Quantum Max Cut on a graph with 13 vertices and 21 edges

On 13 qubits, hᵢⱼ = (1 − SWAPᵢⱼ)/2 projects on a singlet. Bound the top eigenvalue λ of Σ hᵢⱼ over the 21 edges 1–2, 1–5, 1–12, 2–3, 2–12, 3–4, 3–6, 4–5, 4–8, 5–6, 5–9, 6–7, 7–8, 7–10, 8–9, 8–13, 9–10, 10–11, 11–12, 11–13, 12–13.

Bounds are rounded outwards (lower ones down, upper ones up). Percentages come from the printed bounds, and the share of λ that the matching achieves is rounded down.

Any state's score bounds λ from below. A maximum cut, {1,2,4,6,7,9,11,13} | {3,5,8,10,12}, misses 1–2, 6–7, 11–13, and scores 18/2 as a product state. Singlets on the matching 1–12, 3–4, 5–9, 6–7, 8–13, 10–11 leave 1/4 on the other edges, and score 6 + 15/4 = 9.75.

From above, a star of d edges has Σh ≤ (d+1)/2, so the positive parts of 2⟨h⟩ − 1 form a fractional matching. Its dual, yᵢ + yⱼ ≥ 1 with y = 1/2 on every vertex, gives λ ≤ (21 + 6.5)/2 = 13.75.

Squares of Hermitian operators are nonnegative, and expand by h² = h and {hᵢⱼ, hᵢₖ} = (hᵢⱼ + hᵢₖ − hⱼₖ)/2. Images are under (1 13)(2 11)(3 10)(4 9)(5 8)(6 7).
  (2 − (h₂,₃ + h₃,₄ + h₃,₆))² = 4 − 2(h₂,₃ + h₃,₄ + h₃,₆) − 0.5(h₂,₄ + h₂,₆ + h₄,₆), weight 15, 2 images
  (9 − 5(h₂,₃ + h₃,₄) − 3h₃,₆)² = 81 − 45(h₂,₃ + h₃,₄) − 30h₃,₆ − 12.5h₂,₄ − 7.5(h₂,₆ + h₄,₆), weight 4, 2 images
  (7 − 3(h₁,₅ + h₄,₅ + h₅,₉) − 2h₅,₆)² = 49 − 21(h₁,₅ + h₄,₅ + h₅,₉) − 15h₅,₆ − 4.5(h₁,₄ + h₁,₉ + h₄,₉) − 3(h₁,₆ + h₄,₆ + h₆,₉), weight 10, 2 images
  (3 − (h₃,₆ + h₅,₆) − 2h₆,₇)² = 9 − 3.5(h₃,₆ + h₅,₆) − 6h₆,₇ − 0.5h₃,₅ − (h₃,₇ + h₅,₇), weight 17, 2 images
  (3 − 2(h₁,₂ + h₁,₁₂ + h₂,₁₂))² = 9 − 6(h₁,₂ + h₁,₁₂ + h₂,₁₂), weight 35, 2 images
The weighted sum is ≥ 0, with constant 2×15×4 + 2×4×81 + 2×10×49 + 2×17×9 + 2×35×9 = 2684. Dropping non-edges, each coefficient of −h should reach 210:
  1–2, 11–13: 35×6 = 210
  1–5, 8–13: 10×21 = 210
  1–12, 12–13: 35×6 = 210
  2–3, 10–11: 15×2 + 4×45 = 210
  2–12, 11–12: 35×6 = 210
  3–4, 9–10: 15×2 + 4×45 = 210
  3–6, 7–10: 15×2 + 4×30 + 17×3.5 = 209.5, short by 0.5 each
  4–5, 8–9: 10×21 = 210
  4–8, 5–9: 10×21 = 210
  5–6, 7–8: 10×15 + 17×3.5 = 209.5, short by 0.5 each
  6–7: 2×17×6 = 204, short by 6
Since h ≤ 1, λ ≤ (2684 + 8)/210 < 12.8191.

Diagonalization certifies 11.5663 ≤ λ ≤ 11.5664. Measured from the lower end, the stars are 19% off and these squares 11%. At level k of a hierarchy, a semidefinite program finds the best sum of squares of degree-k polynomials in Paulis or swaps:
  Pauli level 1 (42 moments): λ ≤ 16.8847, 46% off
  swap level 1 (1137 moments, 0.7 s): λ ≤ 12.1444, 5.0% off
  Pauli level 2 (1137 moments, 1 s): λ ≤ 11.8427, 2.4% off

Uncertified ⟨h⟩ at swap level 1 (in brackets, the top eigenstate), for one edge of each symmetry class: 0.44 (0.36) on 1–2, 0.63 (0.53) on 1–5, 0.53 (0.64) on 1–12, 0.69 (0.73) on 2–3, 0.52 (0.38) on 2–12, 0.62 (0.49) on 3–4, 0.58 (0.64) on 3–6, 0.62 (0.69) on 4–5, 0.59 (0.60) on 4–8, 0.47 (0.42) on 5–6, 0.76 (0.62) on 6–7. The relaxation puts 24.059 on the 78 pairs within {1…13}, where a total spin ≥ 1/2 allows (13 − 1)(13 + 3)/8 = 24. That constraint alone gains almost nothing.

By the printed squares alone, the matching achieves 9.75/12.8191 ≥ 76.0% of λ.